Casimir bounds for a Heisenberg magnet on a graph of ten sites and twelve bonds

Site i has spin sᵢ and spin vector Sᵢ (ħ = 1). Enclose the lowest eigenvalue E₀ of
  (a) H = S₁·S₂ + S₂·S₃ + S₂·S₄ + S₃·S₅ + S₄·S₅ + S₄·S₆ + S₅·S₇ + S₅·S₈ + S₆·S₈ + S₆·S₉ + S₇·S₁₀ + S₈·S₁₀, with spin 1 on sites 1, 8, 9 and 10; 2 on sites 2, 4 and 6; 3/2 on sites 3, 5 and 7
  (b) H = S₁·S₂ + 2S₂·S₃ + 2S₂·S₄ + 4S₃·S₅ + 4S₄·S₅ + 2S₄·S₆ + 2S₅·S₇ + S₅·S₈ + S₆·S₈ + S₆·S₉ + 4S₇·S₁₀ + 2S₈·S₁₀, with all spins 1/2
  (c) H = S₁·S₂ + S₂·S₃ + S₂·S₄ + 2S₃·S₅ + 2S₄·S₅ + 2S₄·S₆ + S₅·S₇ + 2S₅·S₈ + S₆·S₈ + 2S₆·S₉ + S₇·S₁₀ + S₈·S₁₀, with spin 1 on sites 1, 7 and 10; 3/2 on sites 2, 3, 4 and 8; 2 on sites 5, 6 and 9

Bounds are rounded outwards (lower ones down, upper ones up). Percentages come from the rounded numbers as printed.

(a) Giving each term its own lowest eigenvalue, E₀ ≥ −89/2. Larger blocks can do better, and the addition of angular momenta solves some of them.

If the spins of two groups of sites add up to p ≥ q, the scalar product of their spin vectors is at least −q(p + 1). Allowing stars (a site with some of its neighbours), write H as the sum of the left sides in
  S₂·(S₁ + S₃ + S₄) ≥ −2·(11/2) = −11
  S₅·(S₃ + S₄ + S₇ + S₈) ≥ −(3/2)·7 = −21/2
  S₆·(S₄ + S₈ + S₉) ≥ −2·5 = −10
  S₁₀·(S₇ + S₈) ≥ −1·(7/2) = −7/2
So E₀ ≥ −35. Allowing bipartite blocks (two groups with every bond between them) gains nothing.

For an upper bound, take the state with
  S₁₀ and S₇ + S₈ (spin 5/2) coupled to spin 3/2 down, with scalar product −7/2 and ⟨S₇ᶻ⟩ = −63/50, ⟨S₈ᶻ⟩ = −21/25, ⟨S₁₀ᶻ⟩ = 3/5
  S₃ + S₄ (spin 7/2) and S₂ + S₅ + S₆ (spin 11/2) coupled to spin 2 up, with scalar product −91/4 and ⟨S₂ᶻ⟩ = ⟨S₆ᶻ⟩ = 52/33, ⟨S₃ᶻ⟩ = −1, ⟨S₄ᶻ⟩ = −4/3, ⟨S₅ᶻ⟩ = 13/11
  S₁ᶻ = S₉ᶻ = −1
In a group of sites at its largest spin p, Sᵢ acts as sᵢ/p times the group's spin, and an inner bond gives sᵢsⱼ. The moments follow from a rule: if spins p and q are coupled to total spin S with Sᶻ = S, the first has the mean z component [S(S+1) + p(p+1) − q(q+1)]/(2S + 2). A bond between separate factors of the state gives ⟨Sᵢᶻ⟩⟨Sⱼᶻ⟩. This gives ⟨H⟩ = (−1)·(52/33) − 39/11 − 52/11 − 117/44 − 39/11 − 52/11 + (13/11)·(−63/50) + (13/11)·(−21/25) + (52/33)·(−21/25) + (52/33)·(−1) − 21/10 − 7/5 ≤ −29.6615.

Hence −35 ≤ E₀ ≤ −29.6615, a gap of 18% of the trial energy's depth below the spectrum's mean (at 0).

(b) Term by term, E₀ ≥ −39/2.

Allowing stars, write H as the sum of the left sides in
  2S₇·S₁₀ ≥ −2·(1/2)·(3/2) = −3/2
  S₂·(S₁ + S₃ + S₄) ≥ −(1/2)·(5/2) = −5/4
  S₃·(S₂ + S₅) ≥ −(1/2)·2 = −1
  S₄·(S₂ + S₅ + S₆) ≥ −5/4
  S₅·(S₃ + S₄) ≥ −1
  S₅·(S₃ + S₄ + S₇) ≥ −5/4
  S₅·(S₃ + S₄ + S₇ + S₈) ≥ −(1/2)·3 = −3/2
  S₆·(S₄ + S₈ + S₉) ≥ −5/4
  2S₁₀·(S₇ + S₈) ≥ −2·(1/2)·2 = −2
The shared terms add up: 2 + 2 = 4 for S₇·S₁₀; 1 + 1 = 2 for S₂·S₃, S₂·S₄, S₄·S₆, S₅·S₇; 1 + 1 + 1 + 1 = 4 for S₃·S₅, S₄·S₅. So E₀ ≥ −12. Allowing bipartite blocks gains nothing.

For an upper bound, take the state with
  S₃ + S₄ (spin 1) and S₂ + S₅ (spin 1) coupled to spin 0, with scalar product −2
  S₈ + S₉ (spin 1) and S₆ coupled to spin 1/2 up, with scalar product −1 and ⟨S₆ᶻ⟩ = −1/6, ⟨S₈ᶻ⟩ = ⟨S₉ᶻ⟩ = 1/3
  the singlet S₇·S₁₀ = −3/4
  S₁ᶻ = 1/2
This gives ⟨H⟩ = 2·(−1/2) + 2·(−1/2) + 4·(−1/2) + 4·(−1/2) − 1/2 − 1/2 + 4·(−3/4) = −10.

Hence −12 ≤ E₀ ≤ −10, a gap of 20% of the trial energy's depth below the spectrum's mean (at 0). Numerically (uncertified) E₀ ≈ −10.8851, so the lower bound has 56% of the slack.

(c) Term by term, E₀ ≥ −70.

Allowing stars, write H as the sum of the left sides in
  S₂·(S₁ + S₃ + S₄) ≥ −(3/2)·5 = −15/2
  S₅·(S₃ + S₄ + S₈) ≥ −11
  S₅·(S₃ + S₄ + S₇ + S₈) ≥ −2·(13/2) = −13
  S₆·(S₄ + S₉) ≥ −2·(9/2) = −9
  S₆·(S₄ + S₈ + S₉) ≥ −2·6 = −12
  S₁₀·(S₇ + S₈) ≥ −1·(7/2) = −7/2
Here 1 + 1 = 2 for S₃·S₅, S₄·S₅, S₅·S₈, S₄·S₆, S₆·S₉. So E₀ ≥ −56. Allowing bipartite blocks gains nothing.

For an upper bound, take the state with
  S₂ + S₅ (spin 7/2) and S₃ coupled to spin 2 up, with scalar product −27/4 and ⟨S₂ᶻ⟩ = 9/7, ⟨S₃ᶻ⟩ = −1, ⟨S₅ᶻ⟩ = 12/7
  S₄ + S₈ + S₉ (spin 5) and S₆ coupled to spin 3 down, with scalar product −12 and ⟨S₄ᶻ⟩ = ⟨S₈ᶻ⟩ = −27/20, ⟨S₆ᶻ⟩ = 3/2, ⟨S₉ᶻ⟩ = −9/5
  S₁ᶻ = S₇ᶻ = −1, S₁₀ᶻ = 1
This gives ⟨H⟩ = (−1)·(9/7) − 81/28 + (9/7)·(−27/20) + 2·(−27/7) + 2·(−27/20)·(12/7) + 2·(−18/5) + (12/7)·(−1) + 2·(12/7)·(−27/20) − 18/5 + 2·(−24/5) − 1 − 27/20 = −47.35.

Hence −56 ≤ E₀ ≤ −47.35, a gap of 18% of the trial energy's depth below the spectrum's mean (at 0).